Bosons with three-body repulsion on the triangular lattice at fixed chemical potential: moment bootstrap

Each site of the infinite triangular lattice holds any number of bosons, n = b†b. A site has 6 neighbours.
H = −Σ_⟨ij⟩ (b_i†b_j + h.c.) + 15 Σ n_i(n_i − 1) + (5/2) Σ n_i(n_i − 1)(n_i − 2) − 15 Σ n_i.
Bound e, the lowest energy per site over all particle numbers.

Bounds and proved ranges are rounded outwards (lower ends down, upper ends up). Gaps come from the rounded bounds.

For a first lower bound, dropping (b_i − b_j)†(b_i − b_j) ≥ 0 from every bond leaves 15n(n − 1) + (5/2)n(n − 1)(n − 2) − 21n on each site. For n = 0, 1, 2, … this convex function starts 0, −21, −12, 42, so e ≥ −21.

Trial states give the upper bounds −15.146 from a mean-field product with ⟨n⟩ = 1.03 and |⟨b⟩| = 0.52; −15.261 from a product of clusters of 4 sites. A pair gas starts from n = 1 everywhere, with energy −15. Exciting a bond to the normalized first-order correction to its two sites costs Δ = 30, with matrix element τ = 2. Let ψ be the square root of a distribution that excites disjoint bonds with weight y² each, y = 0.064. As ψ ≥ 0 and no off-diagonal element of H is positive, other hops can be dropped, and a bond that is excited with probability w adds at most w(Δ − 2τ/y). The monomer–dimer recursion gives w ≥ 0.003920. With 3 bonds per site that adds at most −0.382, so e ≤ −15.382.

The bootstrap works with the moments of a large periodic lattice's ground state, which stays a ground state when averaged over the space group, complex conjugation and the global phase. Let 1 be a neighbour of site 0, and average over the choices. Then
e = −15⟨n⟩ + 15⟨b†²b²⟩ + (5/2)⟨b†³b³⟩ − 6⟨b₀†b₁⟩.
Minimizing this under constraints that the ground state obeys gives a lower bound. For any operators O, the matrix ⟨O†O′⟩ is positive (positivity), and ⟨[H, O]⟩ = 0 (stationarity). As no O can lower the energy, the matrix G(O, O′) = ½⟨O†[H, O′] + O′†[H, O]⟩ is positive too (stability). For example,
G(b, b) = 15⟨n⟩ − 30⟨b†²b²⟩ − (15/2)⟨b†³b³⟩ + 6⟨b₀†b₁⟩
G(b†, b†) = −15 + 45⟨n⟩ + (105/2)⟨b†²b²⟩ + (15/2)⟨b†³b³⟩ − 6⟨b₀†b₁⟩
G(n, n) = 6⟨b₀†b₁⟩
G(b², b²) = −75⟨b†³b³⟩ − 15⟨b†⁴b⁴⟩ + 12⟨b₀†²b₀b₁⟩
G(b†b², b†b²) = −15⟨b†²b²⟩ − 105⟨b†³b³⟩ − (135/2)⟨b†⁴b⁴⟩ − (15/2)⟨b†⁵b⁵⟩ + 12⟨b₀†²b₀b₁⟩ + 6⟨b₀†³b₀²b₁⟩
G(b†², b†²) = 450⟨n⟩ + 630⟨b†²b²⟩ + 195⟨b†³b³⟩ + 15⟨b†⁴b⁴⟩ − 24⟨b₀†b₁⟩ − 12⟨b₀†²b₀b₁⟩
G(b, b†b²) = −15⟨b†²b²⟩ − 45⟨b†³b³⟩ − (15/2)⟨b†⁴b⁴⟩ + 6⟨b₀†²b₀b₁⟩

The first rung is positivity for the operators 1, b₀², b₀³, and b, b† and n on site 0 and its 6 neighbours. Later rungs add stationarity and stability, which grow with the moments in use, and these groups of operators with their adjoints (not counting any that the first rung has):
hops (12 operators): b_i†b_j, n_j on bonds at site 0
far (24 operators): b within two steps
cubics (62 operators): b_i, n_i b_i, n_i b_j, b_i†b_j² on the hops' bonds
pairs (25 operators): b_i², b_i b_j there
quartics (37 operators): b_i†²b_i², b_i†²b_i b_j, n_i n_j there
integers: ⟨O†(n₀ − m)(n₀ − m − 1)O′⟩ is positive, for m = 0…3 and O of degree 2 or less
Each dual certificate is checked in interval arithmetic. Its residual is controlled by a priori bounds ⟨b†ᵏbᵏ⟩ ≤ 1.7, 1.2, 0.38, 0.21, … for k = 1, 2, …, which follow from G(bᵏ, bᵏ) ≥ 0.

Each row keeps the earlier constraints. Where there was a choice, the first column shows the gap that each candidate would leave, and the best was taken. Gaps to −15.382 are relative to the size of the best trial state's retained hopping energy, which is 0.735.
gap if added | added | moments | largest matrix | e ≥ | gap | seconds (other candidates excluded)
– | first rung | 9 | 8 | −21.601 | 846% | 0.02
– | stationarity and stability | 17 | 8 | −21.601 | 846% | 0.03
hops 230%, far 846%, cubics 162%, pairs 846%, quartics 651%, integers 764% | cubics | 67 | 38 | −16.574 | 162% | 0.08
hops 97%, far 158%, pairs 162%, quartics 109%, integers 136% | hops | 103 | 38 | −16.092 | 97% | 0.2
far 92%, pairs 97%, quartics 73%, integers 86% | quartics | 196 | 57 | −15.921 | 73% | 0.4
far 68%, pairs 71%, integers 67% | integers | 196 | 57 | −15.878 | 67% | 0.6
far 59%, pairs 65% | far | 220 | 57 | −15.817 | 59% | 0.7
– | pairs | 245 | 57 | −15.790 | 56% | 0.6
The last rung has 9 stationarity equations. Its gap is 82% without stability, 79% without hops, 78% without quartics, 77% without cubics, 67% without integers, 65% without far, 59% without pairs and 57% without stationarity.

Some optimal moments of the first and last rungs follow. They are uncertified, and quantities at an optimum use their unrounded values. Extremizing a moment on the last rung, with the energy held below the best trial state's, proves a range for it. A dash marks a first-rung moment that isn't in e.
moment | first rung | last rung | proved range
⟨n⟩ | 1.20 | 1.04 | 0.94 to 1.18
⟨b†²b²⟩ | 0.24 | 0.15 | 0.01 to 0.41
⟨b₀†b₁⟩ | 1.20 | 0.42 | 0.10 to 0.69
⟨n₀n₁⟩ | – | 1.06 | 0.86 to 1.36
⟨b†³b³⟩ | 0.000 | 0.004 | −0.001 to 0.053
The bounds leave open whether the density is exactly 1. In all, −15.790 ≤ e ≤ −15.382. Fitted to the last rung's moments, the operator A ≈ b₀ + 2.9n₀b₀ − 0.48 Σ_j b_j + 0.31n₀ Σ_j b_j − 0.47 Σ_j n_j b_j has ⟨A†A⟩ = 0.030 before rounding, against 1.0 for its first term alone, so its square is a nearly tight constraint.

With stationarity, stability, cubics, hops and quartics added, at other chemical potentials:
coefficient of Σ n | e ≥ | trial state's e | ⟨n⟩
0 | −2.21 | −1.88 | 0.39 to 0.80
−15/2 | −8.47 | −7.88 | 0.77 to 1.07
−45/2 | −24.91 | −23.64 | 1.03 to 1.60
−30 | −35.93 | −34.08 | 1.23 to 1.86